Classical Heisenberg spins on the pyrochlore lattice, with J₁, J₂, J₃′ and J₅

The infinite pyrochlore lattice has sites (0,0,0), (1,1,0), (1,0,1), (0,1,1), repeated with periods (2,2,0), (2,0,2) and (0,2,2), with metric R² = x² + y² + z². Each site has a classical unit vector S in three dimensions, and H = Σ J Sᵢ·Sⱼ, counting each pair once, with couplings labelled by symmetry class.

class | R² | example | pairs per site
1 | 2 | (0,0,0) to (1,1,0) | 3
2 | 6 | (0,0,0) to (2,−1,1) | 6
3′ | 8 | (0,0,0) to (2,2,0), a site at its midpoint | 3
5 | 14 | (0,0,0) to (3,2,1) | 12

Bound the ground-state energy per site, E₀, for (J₁, J₂, J₃′, J₅) = (6, −5, 4, 5), (20, −1, 3, −5), (5, 2, −1, −1) and (−5, 4, 2, −2).

Decimal bounds are rounded outwards (lower ones down, upper ones up). The field that saturates the spins is rounded up, and gaps come from the printed bounds.

The Luttinger–Tisza method relaxes |S| = 1 on every site to ⟨|S|²⟩ = 1 on average. The energy is then a quadratic form in Fourier modes, so E₀ ≥ min λ(k), where λ is the lowest eigenvalue of Λ = ½ Σ J e^(ik·r), summed over the separations r from one sublattice to another. Here k·r = ux + vy + wz, and the sublattices are those of (0,0,0), (0,1,1), (1,0,1) and (1,1,0). The nonzero upper entries are
Λ₁₁ = J₃′(cos(2u+2v) + cos(2u+2w) + cos(2v+2w))
Λ₁₂ = J₁ cos(v+w) + J₂(cos(2u+v−w) + cos(2u−v+w)) + J₅(cos(2u+3v+w) + cos(2u+v+3w) + cos(2u−v−3w) + cos(2u−3v−w))
Λ₁₃ = J₁ cos(u+w) + J₂(cos(u+2v−w) + cos(u−2v−w)) + J₅(cos(3u+2v+w) + cos(3u−2v+w) + cos(u+2v+3w) + cos(u−2v+3w))
Λ₁₄ = J₁ cos(u+v) + J₂(cos(u−v+2w) + cos(u−v−2w)) + J₅(cos(3u+v+2w) + cos(3u+v−2w) + cos(u+3v+2w) + cos(u+3v−2w))
Λ₂₂ = J₃′(cos(2u−2w) + cos(2u−2v) + cos(2v+2w))
Λ₂₃ = J₁ cos(u−v) + J₂(cos(u+v+2w) + cos(u+v−2w)) + J₅(cos(3u−v+2w) + cos(3u−v−2w) + cos(u−3v+2w) + cos(u−3v−2w))
Λ₂₄ = J₁ cos(u−w) + J₂(cos(u+2v+w) + cos(u−2v+w)) + J₅(cos(3u+2v−w) + cos(3u−2v−w) + cos(u+2v−3w) + cos(u−2v−3w))
Λ₃₃ = J₃′(cos(2u+2w) + cos(2u−2v) + cos(2v−2w))
Λ₃₄ = J₁ cos(v−w) + J₂(cos(2u+v+w) + cos(2u−v−w)) + J₅(cos(2u+3v−w) + cos(2u+v−3w) + cos(2u−v+3w) + cos(2u−3v+w))
Λ₄₄ = J₃′(cos(2u+2v) + cos(2u−2w) + cos(2v−2w))

Symmetric points of the zone, with some exact eigenvalues, are:
k₁ = (0°, 0°, 0°): 3J₃′ − J₁ − 2J₂ − 4J₅ (×3), 3J₁ + 6J₂ + 3J₃′ + 12J₅
k₂ = (90°, 0°, 0°): J₁ − 2J₂ − J₃′ − 4J₅ (×2), 2J₂ + 4J₅ − J₁ − J₃′ (×2)
k₃ = (90°, 45°, 0°): J₁ − 2J₂ − J₃′ (×2), 2J₂ − J₁ − J₃′ (×2)
k₄ = (45°, 45°, 45°): −3J₃′, J₃′ − J₁ (×2), 2J₁ + J₃′

For (6, −5, 4, 5), in terms of each class's mean C = ⟨Sᵢ·Sⱼ⟩, the energy per site is E = 18C₁ − 30C₂ + 12C₃′ + 60C₅ ≥ −120. A squared sum of the spins a, b, c, … of a cluster is never negative, and averaging it over the cluster's symmetry images constrains these means. Brackets give the classes of its pairs. Elaborate squares can do better than simple ones, but are listed only where they match the best bound from λ.
On the tetrahedron a (−2,−2,0), b (0,0,0), c (1,0,1), d (0,1,1) [bc, bd, cd in class 1; ab in 3′; ac, ad in 5], ⟨|a + b + c + d|²⟩ = 4 + 6C₁ + 2C₃′ + 4C₅, so L₁ = 2 + 3C₁ + C₃′ + 2C₅ ≥ 0.
On the tetrahedron a (1,2,−1), b (−1,−1,0), c (0,1,1), d (2,0,2) [ac, bc, cd in 2; ab, ad, bd in 5], ⟨|a + b − c + d|²⟩ = 4 − 6C₂ + 6C₅, so L₂ = 2 − 3C₂ + 3C₅ ≥ 0.
On the sites of L₁, L₃ = ⟨|2a + b + c + d|²⟩ = 7 + 6C₁ + 4C₃′ + 8C₅ ≥ 0.
On a (1,2,−1), b (−1,−1,0), c (0,0,0), d (2,0,2) [bc in 1; ac in 2; cd in 3′; ab, ad, bd in 5], L₄ = ⟨|a + b + c + 2d|²⟩ = 7 + 2C₁ + 2C₂ + 4C₃′ + 10C₅ ≥ 0. So E + 44 = 4L₁ + 11L₂ + (1/2)L₃ + (3/2)L₄ ≥ 0.
In floating point, λ = −4, −8, −20, −12 at the symmetric points. The least found is −37.7953, at k = (52.5°, 52.5°, 0°). A grid of N steps along each reciprocal period misses at most B(2π/N)²/8, where B sums bounds on Λ's second derivatives in those phases. With B = 297, the grids N = 8, 64, 8192 (refined only where needed, in interval arithmetic) have the least λ = −35.8924, −37.7604, −37.79527, and so prove E₀ ≥ −58.8, −38.12, −37.7953, in 5 s. The eigenvector there would need |S|² = (1.86, 0.14, 0.14, 1.86) on the sublattices.
Coplanar spins at azimuth k·r + φ on the site at r (one φ for each sublattice), with k = (62.2°, 62.2°, 0°), φ = (0°, 180°, 180°, 0°), all at polar angle 90° (as whenever none is given), have C = (−0.238419, 0.248168, −0.270249, −0.253675) and E ≤ −30.2000. So −37.7953 ≤ E₀ ≤ −30.2000. Relative to the size of the upper bound, the gaps were 297% (bonds), 46% (squares) and 25% (Luttinger–Tisza). The lower bound used only ⟨|S|²⟩ = 1, so it holds for every mode. The uniform mode has eigenvalue 60, so at magnetization M, E ≥ −37.7953 + 97.7953M², and a field h ≥ 195.60, which adds −hM, saturates the spins.

For (20, −1, 3, −5), E = 60C₁ − 6C₂ + 9C₃′ − 60C₅ ≥ −135.
On a (−1,0,−1), b (−1,−1,0), c (0,0,0), d (1,1,0), e (1,0,1), f (0,2,2) [ab, ac, bc, cd, ce, de in 1; ad, be, df, ef in 2; ae, bd, cf in 3′; af, bf in 5], ⟨|a + b + c + d + e − f|²⟩ = 6 + 12C₁ + 2C₃′ − 4C₅, so L₅ = 3 + 6C₁ + C₃′ − 2C₅ ≥ 0.
On the rectangle a (0,0,0), b (2,2,0), c (1,−1,2), d (3,1,2) [ac, bd in 2; ab, cd in 3′; ad, bc in 5], ⟨|a + b − c − d|²⟩ = 4 − 4C₂ + 4C₃′ − 4C₅, so L₆ = 1 − C₂ + C₃′ − C₅ ≥ 0.
On the tetrahedron a (3,3,0), b (1,0,1), c (0,1,1), d (2,0,2) [bc, bd in 1; cd in 2; ab, ac, ad in 5], L₇ = ⟨|b + c + d − 2a|²⟩ = 7 + 4C₁ + 2C₂ − 12C₅ ≥ 0.
On the tetrahedron a (0,0,0), b (1,1,0), c (3,2,1), d (2,3,1) [ab, cd in 1; bc, bd in 2; ac, ad in 5], ⟨|c + d − a − b|²⟩ = 4 + 4C₁ − 4C₂ − 4C₅, so L₈ = 1 + C₁ − C₂ − C₅ ≥ 0. So E + 2229/43 = (279/43)L₅ + (108/43)L₆ + (126/43)L₇ + (402/43)L₈ ≥ 0.
Here λ = 3, −45, −25, −17 at the symmetric points. The least found is −45, at k₂. With B = 603/2, the grids N = 8, 64, 8192 each have the least λ = −45, and so prove E₀ ≥ −68.3, −45.37, −45.0001, in 2 s.
Coplanar spins with k = (0°, 90°, 0°), φ = (0°, 180°, 180°, 0°) have C = (−1/3, 1/3, −1/3, 1/3) and E = −45. So −45.0001 ≤ E₀ ≤ −45. The gaps were 200% (bonds), 15% (squares) and 0.00022% (Luttinger–Tisza, all from the grid and rounding).

For (5, 2, −1, −1), E = 15C₁ + 12C₂ − 3C₃′ − 12C₅ ≥ −42.
On the octahedron a (2,1,−1), b (1,2,−1), c (0,0,0), d (2,2,0), e (1,0,1), f (0,1,1) [ab, ad, bd, ce, cf, ef in 1; ac, ae, bc, bf, de, df in 2; af, be, cd in 3′], ⟨|a + b + c + d + e + f|²⟩ = 6 + 12C₁ + 12C₂ + 6C₃′, so L₉ = 1 + 2C₁ + 2C₂ + C₃′ ≥ 0.
On (2,2,0), (1,0,1), (3,1,2) [all pairs in class 2], ⟨|a + b + c|²⟩ = 3 + 6C₂, so L₁₀ = 1 + 2C₂ ≥ 0.
On a (1,1,0), b (3,3,0), c (1,0,1), d (0,1,1), e (2,0,2) [ac, ad, cd, ce in 1; ae, de in 2; ab in 3′; bc, bd, be in 5], L₁₁ = ⟨|a − b + c + d + e|²⟩ = 5 + 8C₁ + 4C₂ − 2C₃′ − 6C₅ ≥ 0.
On the tetrahedron a (0,0,0), b (2,3,1), c (3,1,2), d (1,2,3) [bc, bd, cd in 2; ab, ac, ad in 5], ⟨|b + c + d − a|²⟩ = 4 + 6C₂ − 6C₅, so L₁₂ = 2 + 3C₂ − 3C₅ ≥ 0. So E + 23/2 = (1/2)L₉ + (5/4)L₁₀ + (7/4)L₁₁ + (1/2)L₁₂ ≥ 0.
Here λ = −8, −4, 0, −6 at the symmetric points. The least found is −9.1883, at k = (34.5°, 0°, 0°). With B = 297/4, the grids N = 8, 64, 8192 have the least λ = −9.0197, −9.1863, −9.18828, and so prove E₀ ≥ −14.8, −9.276, −9.1883, in 20 s.
Coplanar spins with k = (34.5°, 0°, 0°), φ = (0°, 0°, 180°, 180°) have C = (−0.216084, −0.429961, 0.572245, −0.077438) and E ≤ −9.1882. So −9.1883 ≤ E₀ ≤ −9.1882. The gaps were 357% (bonds), 25% (squares) and 0.0011% (Luttinger–Tisza, all from the grid and rounding).

For (−5, 4, 2, −2), E = −15C₁ + 24C₂ + 6C₃′ − 24C₅ ≥ −69.
On a (−1,0,−1), b (0,0,0), c (1,1,0), d (2,2,0) [ab, bc, cd in 1; ac in 2; bd in 3′; ad in 5], ⟨|b + d − a − c|²⟩ = 4 − 6C₁ + 2C₂ + 2C₃′ − 2C₅, so L₁₃ = 2 − 3C₁ + C₂ + C₃′ − C₅ ≥ 0.
On a (0,−1,−1), b (−1,0,−1), c (0,0,0), d (1,1,0), e (2,2,0), f (1,0,1) [ab, ac, bc, cd, cf, de, df in 1; ad, af, bd, ef in 2; bf, ce in 3′; ae, be in 5], ⟨|a + b − c + d − e + f|²⟩ = 6 − 6C₁ + 4C₂ + 4C₃′ − 4C₅, so L₁₄ = 3 − 3C₁ + 2C₂ + 2C₃′ − 2C₅ ≥ 0. So E + 23 = 6L₁₂ + 4L₁₃ + L₁₄ ≥ 0.
Here λ = −9, −7, −15, −8 at the symmetric points. The least found is −19.0563, at k = (59.2°, 44.3°, 0°). With B = 549/4, the grids N = 8, 64, 8192 have the least λ = −18.6662, −19.0542, −19.05628, and so prove E₀ ≥ −29.3, −19.22, −19.0563, in 10 s. The eigenvector there would need |S|² = (1.95, 0.05, 0.05, 1.95) on the sublattices.
Coplanar spins with k = (180°, 90°, −45°), φ = (0°, −45°, −135°, 90°) have C = (1/3, −1/3, −1/3, 0) and E = −15. So −19.0563 ≤ E₀ ≤ −15. The gaps were 360% (bonds), 53% (squares) and 27% (Luttinger–Tisza).